The spectral gap from a supersymmetric partner

(a) On the line let W = −e^(−2x) − (1/4)e^(−x) + 3 and H₋ = −d²/dx² + W² − W′. Bound the gap Δ above its ground state.
(b) As in (a), with W = −e^(−2x) − (1/4)e^(−x) + 4.
(c) As in (a), with W = −e^(−2x) − (1/4)e^(−x) + 6.

Bounds are rounded outwards (lower ones down, upper ones up). Percentages come from the rounded numbers as printed.

(a) With Q = d/dx + W, H₋ = Q†Q annihilates the normalizable exp(−∫W). QQ† has the same spectrum without that zero, so Δ is the lowest level of H = QQ† = −d²/dx² + V, with V = W² + W′. Put y = e^(−x) > 0, so that y′ = −y and V = y⁴ + y³/2 − 63y²/16 − 5y/4 + 9.

The Bakry–Émery bound Δ ≥ inf 2W′ says nothing, as 2W′ = 4y² + y/2 gets down to 0.

For real w(x), integrating ‖ψ′ + wψ‖² by parts gives H = A†A + U, with A = d/dx + w and U = V + w′ − w². As A†A ≥ 0, Δ ≥ inf U, and a number lies under U if the difference can be written with no negative term.

With w = ay², U = (1 − a²)y⁴ + y³/2 − (2a + 63/16)y² − 5y/4 + 9, and inf U is largest near a = −0.583. For w = −y²/2,
  w′ = y² and w² = y⁴/4
  U = 3y⁴/4 + y³/2 − 47y²/16 − 5y/4 + 9
  U − 11/2 = 3y⁴/4 + y³/2 − 47y²/16 − 5y/4 + 7/2 = (y − 4/3)²(3y²/4 + 5y/2 + 67/48) + (y − 1)² + y/36 + 1/54 ≥ 0
so Δ ≥ 11/2 = 5.5.

With w = by² + a, U = (1 − b²)y⁴ + y³/2 − (2ab + 2b + 63/16)y² − 5y/4 + 9 − a², and inf U is largest near a = 0.931 and b = −1.00. For w = 1 − y²,
  w′ = 2y² and w² = y⁴ − 2y² + 1
  U = y³/2 + y²/16 − 5y/4 + 8
  U − 291/40 = y³/2 + y²/16 − 5y/4 + 29/40 = (y − 1)²(y/2 + 1/8) + (15/16)(y − 4/5)² ≥ 0
so Δ ≥ 291/40 > 7.27.

No orthogonality is needed for an upper bound on the partner. Take ψ = φ = y² e^(−5y/2), so that ψ′/φ = 5y/2 − 2. Averaging over the normalized φ², ⟨yⁿ⁺¹⟩/⟨yⁿ⟩ = (n + 4)/5, so ⟨y⟩ = 4/5, ⟨y²⟩ = 4/5, ⟨y³⟩ = 24/25 and ⟨y⁴⟩ = 168/125. Then
  kinetic = ⟨25y²/4 − 10y + 4⟩ = 5 − 8 + 4 = 1
  potential = ⟨y⁴ + y³/2 − 63y²/16 − 5y/4 + 9⟩ = 168/125 + 12/25 − 63/20 − 1 + 9 = 3337/500
and Δ ≤ 1 + 3337/500 = 3837/500 < 7.68.

So 7.27 ≤ Δ ≤ 7.68, a gap of 5.4% of Δ itself. Numerically (uncertified) Δ ≈ 7.590. On the same scale the lower bounds 5.50 and 7.27 miss it by 28% and 4.2%, and the upper by 1.2%.

(b) Put y = e^(−x) > 0, so that y′ = −y and V = y⁴ + y³/2 − 95y²/16 − 7y/4 + 16.

The Bakry–Émery bound Δ ≥ inf 2W′ says nothing, as 2W′ = 4y² + y/2 gets down to 0.

With w = ay², U = (1 − a²)y⁴ + y³/2 − (2a + 95/16)y² − 7y/4 + 16, and inf U is largest near a = −0.380. For w = −y²/2,
  w′ = y² and w² = y⁴/4
  U = 3y⁴/4 + y³/2 − 79y²/16 − 7y/4 + 16
  U − 59/8 = 3y⁴/4 + y³/2 − 79y²/16 − 7y/4 + 69/8 = (3/4)(y² + y/3 − 27/8)² + (1/24)(y − 3/4)² + 15/256 ≥ 0
so Δ ≥ 59/8 > 7.37.

With w = by² + a, U = (1 − b²)y⁴ + y³/2 − (2ab + 2b + 95/16)y² − 7y/4 + 16 − a², and inf U is largest near a = 1.79 and b = −1.00. For w = 7/4 − y²,
  w′ = 2y² and w² = y⁴ − 7y²/2 + 49/16
  U = y³/2 − 7y²/16 − 7y/4 + 207/16
  U − 11 = y³/2 − 7y²/16 − 7y/4 + 31/16 = (y − 7/5)²(y/2 + 259/320) + (49/320)(y − 53/35)² ≥ 0
so Δ ≥ 11.

Take ψ = (1 − y/4)φ with φ = y^(7/2) e^(−5y/2), so that ψ′/φ = −5y²/8 + 29y/8 − 7/2. Averaging over the normalized φ², ⟨yⁿ⁺¹⟩/⟨yⁿ⟩ = (n + 7)/5, so ⟨y⟩ = 7/5, ⟨y²⟩ = 56/25, ⟨y³⟩ = 504/125, ⟨y⁴⟩ = 1008/125, ⟨y⁵⟩ = 11088/625 and ⟨y⁶⟩ = 133056/3125. Then
  norm = ⟨y²/16 − y/2 + 1⟩ = 7/50 − 7/10 + 1 = 11/25
  kinetic = ⟨25y⁴/64 − 145y³/32 + 1121y²/64 − 203y/8 + 49/4⟩ = 63/20 − 1827/100 + 7847/200 − 1421/40 + 49/4 = 21/25
  potential = ⟨y⁶/16 − 15y⁵/32 + 97y⁴/256 + 215y³/64 − 65y²/16 − 39y/4 + 16⟩ = 8316/3125 − 2079/250 + 6111/2000 + 2709/200 − 91/10 − 273/20 + 16 = 209781/50000
and Δ ≤ (21/25 + 209781/50000)/(11/25) < 11.45.

So 11.00 ≤ Δ ≤ 11.45, a gap of 4.0% of Δ itself. Numerically (uncertified) Δ ≈ 11.382. On the same scale the lower bounds 7.37 and 11.00 miss it by 35% and 3.4%, and the upper by 0.60%.

(c) Put y = e^(−x) > 0, so that y′ = −y and V = y⁴ + y³/2 − 159y²/16 − 11y/4 + 36.

The Bakry–Émery bound Δ ≥ inf 2W′ says nothing, as 2W′ = 4y² + y/2 gets down to 0.

With w = ay², U = (1 − a²)y⁴ + y³/2 − (2a + 159/16)y² − 11y/4 + 36, and inf U is largest near a = −0.222. For w = −y²/6,
  w′ = y²/3 and w² = y⁴/36
  U = 35y⁴/36 + y³/2 − 461y²/48 − 11y/4 + 36
  U − 34/3 = 35y⁴/36 + y³/2 − 461y²/48 − 11y/4 + 74/3 = (35/36)(y² + 9y/35 − 5)² + (9/208)(y − 26/9)² + 43y²/4095 ≥ 0
so Δ ≥ 34/3 > 11.33.

With w = by² + a, U = (1 − b²)y⁴ + y³/2 − (2ab + 2b + 159/16)y² − 11y/4 + 36 − a², and inf U is largest near a = 3.62 and b = −1.00. For w = 11/3 − y²,
  w′ = 2y² and w² = y⁴ − 22y²/3 + 121/9
  U = y³/2 − 29y²/48 − 11y/4 + 203/9
  U − 297/16 = y³/2 − 29y²/48 − 11y/4 + 575/144 = (y − 11/6)²(y/2 + 7/18) + (121/144)(y − 59/33)² ≥ 0
so Δ ≥ 297/16 > 18.56.

Take ψ = φ = y^(15/2) e^(−4y), so that ψ′/φ = 4y − 15/2. Averaging over the normalized φ², ⟨yⁿ⁺¹⟩/⟨yⁿ⟩ = (n + 15)/8, so ⟨y⟩ = 15/8, ⟨y²⟩ = 15/4, ⟨y³⟩ = 255/32 and ⟨y⁴⟩ = 2295/128. Then
  kinetic = ⟨16y² − 60y + 225/4⟩ = 60 − 225/2 + 225/4 = 15/4
  potential = ⟨y⁴ + y³/2 − 159y²/16 − 11y/4 + 36⟩ = 2295/128 + 255/64 − 2385/64 − 165/32 + 36 = 1983/128
and Δ ≤ 15/4 + 1983/128 = 2463/128 < 19.25.

So 18.56 ≤ Δ ≤ 19.25, a gap of 3.6% of Δ itself. Numerically (uncertified) Δ ≈ 19.085. On the same scale the lower bounds 11.33 and 18.56 miss it by 41% and 2.8%, and the upper by 0.86%.